Two electrons in an elliptic quantum dot in a magnetic field

Two electrons in a trap with frequencies 1 and 1.8, and a magnetic field of cyclotron frequency 0.5, have the relative Hamiltonian H = p² + ¼[1.0625x² + 3.3025y²] − 0.25L + λ/r on ℝ², in oscillator units, with λ = 4 and L the angular momentum. E₁ ≤ E₂ ≤ … are its triplet levels that are odd under inversion.

Bounds, including ρ, are rounded outwards (lower ones down, upper ones up), and the starting bound on E₇ is lowered by a further 0.001. Gaps come from the printed numbers.

At λ = 0 the modes have frequencies ½[√(2.8² + 0.5²) ∓ √(0.8² + 0.5²)], so the levels 0.95045(i + ½) + 1.89385(j + ½), with i + j odd, begin with 2.3726 at (1, 0), 3.3160 at (0, 1), 4.2735 at (3, 0), 5.2169 at (2, 1), 6.1603 at (1, 2), 6.1744 at (5, 0) and 7.1037 at (0, 3). The tangent 4/r ≥ 6/2.32 − 2r²/2.32³ takes 0.6407 off each squared trap frequency, leaving modes 0.5690 and 1.6985. So E₁ ≥ 4.288 from 2.5862 + 1.5 × 0.5690 + 0.5 × 1.6985 and E₂ ≥ 5.418 from 2.5862 + 0.5 × 0.5690 + 1.5 × 1.6985.

Trial functions are rᵏ exp(ilθ) exp(−0.35r²), with θ the angle from the x axis and |l| ≤ k ≤ D. H sends rᵏ to (l² − k²)rᵏ⁻² + λrᵏ⁻¹ + (1.4k + 1.4 − 0.25l)rᵏ + (0.335625 − 0.56 cos²θ)rᵏ⁺², and between l = −1, 1 and 3, cos²θ has diagonal 1/2, 1/2, 1/2 and couplings 1/4 and 1/4.

Levels rise with λ, and if Eₙ₊₁ ≥ ρ, a state with mean η < ρ and variance σ² proves Eₙ ≥ η − σ²/(ρ − η). So start from E₇ ≥ 7.102, and raise λ while the Ritz value of E₆ (D = 28) stays under that.
λ | Ritz values just below η | η − σ²/(ρ − η) | from here on
1.7 | 4.54, 5.13, 6.07, 6.88 | 7.0612 − (9.0×10⁻¹³)/(7.102 − 7.0612) | E₆ ≥ 7.061
2 | 3.61, 4.73, 5.28, 6.22 | 7.0036 − (5.4×10⁻¹²)/(7.061 − 7.0036) | E₅ ≥ 7.003
3.5 | 4.41, 5.64, 6.00 | 6.9267 − (3.7×10⁻¹⁵)/(7.003 − 6.9267) | E₄ ≥ 6.926

At λ = 4, take ρ = 6.926. On the lowest three Ritz vectors, each negative eigenvalue μ of H − ρ against (H − ρ)² gives one of Lehmann's lower bounds ρ + 1/μ, from E₃ down. E₁'s gap is relative to its Coulomb shift 2.28.
D | functions | E₃ | E₂ | E₁ | σ² for E₁ | gap | time
4 | 12 | [5.85, 6.64] | [4.73, 5.97] | [2.58, 4.69] | 0.15 | 93% | 10 ms
6 | 24 | [5.97, 6.31] | [5.76, 5.93] | [4.644, 4.657] | 0.020 | 0.57% | 20 ms
8 | 40 | [6.165, 6.243] | [5.9098, 5.9189] | [4.65217, 4.65306] | 0.0019 | 0.039% | 20 ms
12 | 84 | [6.2323, 6.2334] | [5.917643, 5.917718] | [4.6528169, 4.6528212] | 9.6×10⁻⁶ | 0.00019% | 40 ms
16 | 144 | [6.2332943, 6.2333004] | [5.91771053, 5.91771090] | [4.652820397, 4.652820412] | 3.0×10⁻⁸ | 6.6×10⁻⁷% | 80 ms
For E₁ alone, ρ = 5.418 would have served too. E₁'s trial state has weights 0.0005, 0.0146, 0.2534, 0.6212, 0.1012, 0.0085, 0.0005 in l = −5, −3, −1, 1, 3, 5, 7, and under 0.0001 in each other l.